Three different atoms in a one-dimensional trap

Atoms A, B and C of masses 4, 3 and 6 move on a continuous line, each in a harmonic trap with ħ = ω = 1. Pairs repel by gδ(x − x′), with g(AB) = 0.5, g(AC) = 2 and g(BC) = 5. E is the lowest level of odd parity of the internal motion, without the centre of mass's ½.

Bounds are rounded outwards (lower ones down, upper ones up). Gaps come from the printed numbers.

In mass-scaled coordinates this is a plane oscillator, where a pair of reduced mass μ makes a δ line of strength γ = g√μ: 0.5√(12/7) = 0.65465 for AB, 2√(12/5) = 3.0984 for AC and 5√2 = 7.0711 for BC. Each ordering fills a wedge of angle φ, with cos²φ = (12/7) × (12/5)/4² = 9/35 (59.53°) for BAC, cos²φ = (12/7) × 2/3² = 8/21 (51.89°) for ABC and cos²φ = (12/5) × 2/6² = 2/15 (68.58°) for ACB. Free levels are 2, 2, 4, 4, 4, 4, 6, 6, …, and hard cores on all three pairs give 1 + 180°/68.58° in ACB, so 2 ≤ E ≤ 3.625.

In the free states with (1, 0) and (0, 1) quanta along and across AB, √π V = 0.65465 × [[1, 0], [0, 0]] + 3.0984 × [[9/35, 0.4371], [0.4371, 26/35]] + 7.0711 × [[8/21, −0.4856], [−0.4856, 13/21]] ≈ [[4.145, −2.079], [−2.079, 6.679]], with eigenvalues 2.977 and 7.847, so first order estimates 2 + 2.977/√π = 3.680, beyond even the hard-core value.

Weinstein weakens each line by letting it act on only n Hermite modes. With G their free resolvent, each negative eigenvalue of 1/γ + G(ε) is a level lifted above ε. Take ε = 2.8 and the mode x exp(−x²/2), which leaves 1.3 for the motion across. On one line G = Γ(−0.4)/2Γ(0.1) = −0.19567. Between lines whose directions differ by θ, √π G = Σⱼ C(2j, j) 4⁻ʲ cos²ʲ⁻¹θ (cos²θ − 2j sin²θ)/(2j + 2 − ε):
AB and AC, θ = 59.53°: √(9/35) × [−1/0.8 − (43/70)/1.2 − (513/1960)/3.2 − (243/2800)/5.2 − 0.0264/7.2 + …], so the whole series gives G = −0.53361
AB and BC, θ = 51.89°: √(8/21) × [−1/0.8 − (3/7)/1.2 − (44/147)/3.2 − (200/1323)/5.2 − (640/9261)/7.2 + …], so G = −0.60744
AC and BC, θ = 180° − 68.58°: −√(2/15) × [−1/0.8 − (4/5)/1.2 − (1/6)/3.2 − (19/675)/5.2 − (119/27000)/7.2 + …], so G = 0.40685.
On AB, AC and BC, 1/γ + G = [[1.52753 − 0.19567, −0.53361, −0.60744], [−0.53361, 0.32275 − 0.19567, 0.40685], [−0.60744, 0.40685, 0.14142 − 0.19567]], with eigenvalues −0.400, −0.0037 and 1.81. Of two free levels under 2.8, none can stay, so E ≥ 2.8. At 2.85, [[1.385, −0.519, −0.588], [−0.519, 0.181, 0.398], [−0.588, 0.398, −0.001]] lifts one of two, too few.

Rayleigh–Ritz with polynomials in each wedge's polar coordinates gives upper bounds. Gaps are relative to the shift from 2, about 0.817.
n | trial functions | lower | upper | gap | time
1 | 6 | 2.80 | 2.99 | 23% | 0.12 s
2 | 18 | 2.8158 | 2.8187 | 0.35% | 0.14 s
4 | 60 | 2.81723 | 2.81750 | 0.033% | 0.16 s
8 | 126 | 2.817435 | 2.817479 | 0.0054% | 0.23 s
16 | 270 | 2.8174689 | 2.8174770 | 0.00099% | 0.44 s
32 | 432 | 2.8174753 | 2.8174770 | 0.00021% | 1.1 s
So 2.8174753 ≤ E ≤ 2.8174770. Eight modes give 2.453 without AB (whose trial ⟨V⟩ is 0.280), 2.149 without AC (whose trial ⟨V⟩ is 0.153) and 2.179 without BC (whose trial ⟨V⟩ is 0.017).

The same methods enclose the other low levels of this symmetry.
level | free | bounds (lower at n = 8) | all cores hard
second | 2 | [3.265643, 3.265701] | 1 + 180°/59.53° ≈ 4.024 in BAC
third | 4 | [4.117977, 4.117982] | 1 + 180°/51.89° ≈ 4.469 in ABC
fourth | 4 | [4.74441, 4.74456] | 3 + 180°/68.58° ≈ 5.625 in ACB
fifth | 4 | [5.20070, 5.20094] | 3 + 180°/59.53° ≈ 6.024 in BAC
sixth | 4 | [5.529238, 5.529242] | 1 + 360°/68.58° ≈ 6.249 in ACB

Scaling all couplings:
g(AB), g(AC), g(BC) | lower at n = 16 | upper
0.05, 0.2, 0.5 | 2.1505005 | 2.1505007
0.25, 1, 2.5 | 2.5376044 | 2.5376075
1, 4, 10 | 3.151585 | 3.151600
5, 20, 50 | 3.585247 | 3.585260